Bound states of a network with five attractive vertices and two leads

The wires are AC, BD, CD, DE of length 1; AB, CF of length 2. Half-infinite leads start at A and F. A continuous ψ has the energy ∫ψ′² + Σαψ(vertex)², with α = −1 at A, B, C, E and F; α = 0 at D. Count the levels λ = −κ² below the continuum, and bound them.

Bounds on λ and κ are rounded outwards (lower ones down, upper ones up), and for the supersolution κ coth κℓ is rounded down and κ/sinh κℓ up. Percentages and factors come from the printed bounds, and are rounded up.

For given vertex values, named after the vertices, the least energy is approached with ψ linear on the wires and nearly constant on the leads:

A²/2 + B²/2 + 3C²/2 + 3D² − F²/2 − AB − 2AC − 2BD − 2CD − CF − 2DE
= −(1/2)(F + C)² + (1/2)(A − B − 2C)² + 3(D − B/3 − C/3 − E/3)² − (1/3)(B + 4C + E)² + 5(C + E/5)² − (1/5)E².

With three negative squares, there are exactly three negative levels.

Cutting every wire at its midpoint lowers all levels, and forcing ψ = 0 at a vertex's neighbours raises the lowest. Either way, each attractive vertex is left at the centre of a star, whose κ solves one equation.

vertex | cut star | pinned star
A | κ[1 + tanh(κ/2) + tanh(κ)] = 1, κ ≤ 0.562 | unbound: Σ1/ℓ = 3/2 ≥ 1
B | κ[tanh(κ/2) + tanh(κ)] = 1, κ ≤ 0.888 | unbound: Σ1/ℓ = 3/2 ≥ 1
C | κ[2 tanh(κ/2) + tanh(κ)] = 1, κ ≤ 0.745 | unbound: Σ1/ℓ = 5/2 ≥ 1
E | κ[tanh(κ/2)] = 1, κ ≤ 1.544 | unbound: Σ1/ℓ = 1 ≥ 1
F | κ[1 + tanh(κ)] = 1, κ ≤ 0.64 | κ[1 + coth(2κ)] = 1, κ ≥ 0.398

So −2.39 ≤ λ₁ ≤ −0.158.

For given vertex values, the least energy plus κ²∫ψ² is a quadratic form. Its matrix Q has the diagonal α + κ×(leads) + Σκ coth κℓ and the off-diagonals −κ/sinh κℓ. At κ = 0.94, (κ coth κℓ, κ/sinh κℓ) is (1.278, 0.867) for ℓ = 1; (0.984, 0.294) for ℓ = 2. Rounded down and applied to (5, 13, 8, 17, 54, 3), Q gives

A: 2.202×5 − 0.294×13 − 0.867×8 = 0.252
B: 1.262×13 − 0.294×5 − 0.867×17 = 0.197
C: 2.540×8 − 0.867×(5 + 17) − 0.294×3 = 0.364
D: 3.834×17 − 0.867×(13 + 8 + 54) = 0.153
E: 0.278×54 − 0.867×17 = 0.273
F: 0.924×3 − 0.294×8 = 0.42

Such a positive vector with no negative row (a supersolution) makes Q positive semidefinite, so λ₁ ≥ −0.8836. In general Q has one negative pivot for each level below −κ². Take the pivots from A to F.

At κ = 0.932 they are 2.18, 1.21, 2.17, 2.78, 0.0027, 0.248, and at 0.931 the negative one is F's −0.19, so −0.8687 ≤ λ₁ ≤ −0.8667.
At κ = 0.502 they are 1.24, 0.595, 0.901, −0.755, 1.30, 0.00077, and at 0.501 the negative ones are D's −0.78 and F's −0.0016, so −0.2521 ≤ λ₂ ≤ −0.2510.
At κ = 0.229 they are 0.781, 0.253, −1.17, 8.97, −0.092, 0.0033, and at 0.228 the negative ones are C's −1.2, E's −0.093 and F's −0.0018, so −0.05245 ≤ λ₃ ≤ −0.05198.

Against those upper bounds, κ² of the deepest cut stars overstates the binding energies by at most a factor of 2.8, a factor of 3.2 and a factor of 11, and the supersolution, with κ set just above the numerical ground state's, overstates the first by at most 2.0%.

With R the inverse of the zero-energy form's matrix, changing one α by −1/Rᵥᵥ makes that form singular, and a level passes through zero.

vertex | α | Rᵥᵥ | the count becomes
A | −1 | −2 | 2 for α ≥ −1/2
B | −1 | 0 | 3 for every α
C | −1 | 0 | 3 for every α
D | 0 | 0 | 3 for every α
E | −1 | −5 | 2 for α ≥ −4/5
F | −1 | −2 | 2 for α ≥ −1/2